Width of the first band of the optical superlattice cos 4x − 1.5 cos 6x

An atom on the infinite line has H = −d²/dx² + V with V = cos 4x − 1.5 cos 6x, of period π, in recoil units. Bound the width of band 1, counting the lowest as 1.

Bounds are rounded outwards (lower ones down, upper ones up). Percentages, and bounds on the width for this V, come from the printed numbers.

V is even, so by Floquet theory gap n lies between the levels aₙ and bₙ that grow out of cos nx and sin nx. Band 1 runs from a₀ to min(a₁, b₁), and bounding all three as below shows that these are a₀ and b₁. Subdividing the period proves V ≥ v = −2.1, against −2.5 from the amplitudes alone.

a₀ is the lowest level among 1, cos 2x, cos 4x, …, where
V × 1 = cos 4x − 1.5 cos 6x
V cos 2x = 0.5 cos 2x − 0.75 cos 4x + 0.5 cos 6x − 0.75 cos 8x
V cos 4x = 0.5 − 0.75 cos 2x + 0.5 cos 8x − 0.75 cos 10x
Twice the mean of f(H − E)g, for f and g up to cos 4x, is the matrix

  [−2E, 0, 1]
  [0, 4.5 − E, −0.75]
  [1, −0.75, 16 − E]

At E = −0.031 its pivots in Gaussian elimination (exact in sign) are 0.0620, 4.53 and −0.222. As one is negative, min–max gives a₀ < −0.031. On the omitted waves H − E ≥ q² + v − E, where q ≥ 6 is the wave number. So the Schur complement is at least the matrix minus Σ uuᵀ/(q² + v − E), with u each wave's column of couplings. For the lower bound take E = −0.065:

omitted | u | denominator
cos 6x | (−1.5, 0.5, 0) | 36 − 2.1 + 0.065 = 33.965
cos 8x | (0, −0.75, 0.5) | 64 − 2.1 + 0.065 = 61.965
cos 10x | (0, 0, −0.75) | 100 − 2.1 + 0.065 = 97.965

The entries that change are
(1, 1): 0.13 − 2.25/33.965 ≈ 0.063755
(1, 2): 0 + 0.75/33.965 ≈ 0.022082
(2, 2): 4.565 − 0.25/33.965 − 0.5625/61.965 ≈ 4.548562
(2, 3): −0.75 + 0.375/61.965 ≈ −0.743948
(3, 3): 16.065 − 0.25/61.965 − 0.5625/97.965 ≈ 16.055224

The pivots become 0.0638, 4.54 and 0.108. As none is negative, a₀ ≥ −0.065.

b₁ is the lowest level among sin x, sin 3x, sin 5x, …, where
V sin x = −0.5 sin 3x + 1.25 sin 5x − 0.75 sin 7x
V sin 3x = −0.5 sin x + 0.75 sin 3x + 0.5 sin 7x − 0.75 sin 9x
V sin 5x = 1.25 sin x + 0.5 sin 9x − 0.75 sin 11x
Up to sin 5x the matrix is

  [1 − E, −0.5, 1.25]
  [−0.5, 9.75 − E, 0]
  [1.25, 0, 25 − E]

At E = 0.907 its pivots are 0.0930, 6.15 and −0.0461. As one is negative, b₁ < 0.907. For the lower bound take E = 0.895:

omitted | u | denominator
sin 7x | (−0.75, 0.5, 0) | 49 − 2.1 − 0.895 = 46.005
sin 9x | (0, −0.75, 0.5) | 81 − 2.1 − 0.895 = 78.005
sin 11x | (0, 0, −0.75) | 121 − 2.1 − 0.895 = 118.005

The entries that change are
(1, 1): 0.105 − 0.5625/46.005 ≈ 0.092773
(1, 2): −0.5 + 0.375/46.005 ≈ −0.491849
(2, 2): 8.855 − 0.25/46.005 − 0.5625/78.005 ≈ 8.842355
(2, 3): 0 + 0.375/78.005 ≈ 0.004807
(3, 3): 24.105 − 0.25/78.005 − 0.5625/118.005 ≈ 24.097028

The pivots become 0.0928, 6.23 and 0.201. As none is negative, b₁ ≥ 0.895.

So 0.926 ≤ b₁ − a₀ ≤ 0.972. With other numbers of waves in each sector:

waves | a₀ | b₁ | uncertainty/width | time
1 | [−0.069, 0.001] | [0.87, 1.01] | 22% | 2 ms
2 | [−0.070, 0.001] | [0.889, 0.972] | 16% | 2 ms
3 | [−0.065, −0.031] | [0.895, 0.907] | 4.8% | 3 ms
4 | [−0.062858, −0.062827] | [0.896027, 0.896105] | 0.011% | 3 ms
5 | [−0.062858, −0.062830] | [0.896028, 0.896048] | 0.0050% | 3 ms
6 | [−0.0628569, −0.0628534] | [0.89602901, 0.89602973] | 0.00044% | 3 ms

The width therefore lies in [0.95888241, 0.95888663], about 96% of the free value 1 − 0. Against b₁ ≈ 0.896029, the upper bound from three waves, 0.906877, is 0.010848 too high and the lower one, 0.895541, is 0.000488 too low. Using the smallest denominator throughout would leave it 0.000549 too low. Aronszajn's projection of V − v on the same waves leaves it 0.000378 too low.

A band's Wannier function is centred on x = 0 if its two edges have the same parity, and on π/2 otherwise (Kohn, Zak). Certified with up to 24 waves, and rounded outwards:

band | bottom | top | centre
1 | a₀ ≥ −0.063 | b₁ ≤ 0.897 | π/2
2 | a₁ ≥ 0.950 | b₂ ≤ 3.438 | π/2
3 | a₂ ≥ 4.435 | a₃ ≤ 8.272 | 0

Changing one amplitude:

amplitude of cos 6x | width of band 1
1.5 | [0.958, 0.959]
0 | [0.989, 0.990]
−0.75 | [0.975, 0.976]
−1.5 | [0.958, 0.959]
−3 | [0.921, 0.922]
−4.5 | [0.878, 0.879]